Frustrating spins 1/2 on a square pyramid

All 5 sites have spin s = 1/2. H = Σ J Sᵢ·Sⱼ over 8 bonds:
J = 1 on 1–5, 2–5, 3–5, 4–5
J = −1 on 1–2, 1–4, 2–3
J = x on 3–4
As x rises from 0, bound the first point x* at which the ground state's total spin changes.

Bounds are rounded outwards (lower ones down, upper ones up), and the intercepts and slopes of the states' lines are rounded up. Percentages come from the printed bounds.

Write H = A + xB. For x ≤ 0, Lieb–Mattis applies to the sublattices {1,2,3,4} and {5}, of spins 4×1/2 = 2 and 1/2, so S = 3/2. Let E be the lowest energy with S = 3/2, and F that of the other 2 sectors. Certified diagonalization (<0.1 s) gives, at x = 0:
S | multiplets | energy ≥ | slope ⟨B⟩ ≤
1/2 | 5 | −1.458 | −0.603
3/2 | 4 | −2.251 | 0.251
5/2 | 1 | 0.249 | 0.251

Split B into solvable pieces:
  S₃·S₄ ≥ −(1/2)×(1/2 + 1) = −0.75
So B ≥ −0.75. By Weyl, F ≥ −1.458 − 0.75x while E's state at x = 0 gives E ≤ −2.249 + 0.251x, so x* ≥ 0.791/1.001 ≥ 0.790.

E and F are concave, so they lie above their chords and below their states' lines ⟨A⟩ + x⟨B⟩. The spin holds while one of E's lines is under F's chords, and has changed once one of F's lines is under E's chords. A coarse scan first finds the spin changed at x = 1, so start there.
x = 1: E ≥ −2.001 with line −2.249 + 0.251x, and F ≥ −2.119 (S = 1/2) with line −1.42 − 0.697x.
  −2.249 + 0.251x minus F's chord is −0.791 at 0 and 0.121 at 1, so x* ≥ 1×0.791/0.912 ≥ 0.867.
  −1.42 − 0.697x minus E's chord is 0.831 at 0 and −0.116 at 1, so x* ≤ 1×0.831/0.947 ≤ 0.878.
x = 0.87: E ≥ −2.0326 with line −2.2499 + 0.2501x, and F ≥ −2.0278 (S = 1/2) with line −1.4266 − 0.6909x.
  [0, 0.87] is safe: at worst, at 0.87, −2.032 < −2.028.
  −2.2499 + 0.2501x minus F's chord is −0.004513 at 0.87 and 0.1192 at 1, so x* ≥ 0.87 + 0.13×0.004513/0.123713 ≥ 0.8747.
  −1.4266 − 0.6909x minus E's chord is 0.004917 at 0.87 and −0.1165 at 1, so x* ≤ 0.87 + 0.13×0.004917/0.121417 ≤ 0.8753.

So 0.8747 ≤ x* ≤ 0.8753. The width is 0.069% of the lower end, and Weyl's bound reached 90% of that end. To first order in x, S = 1/2 would cross at (−1.458 + 2.251)/(0.251 + 0.603) ≈ 0.929. Classical spins start to cant near 0.875. Further diagonalization finds a ground state with S = 1/2 at x = 0.878, 1, 1.5, 2, 3, 5 and 10.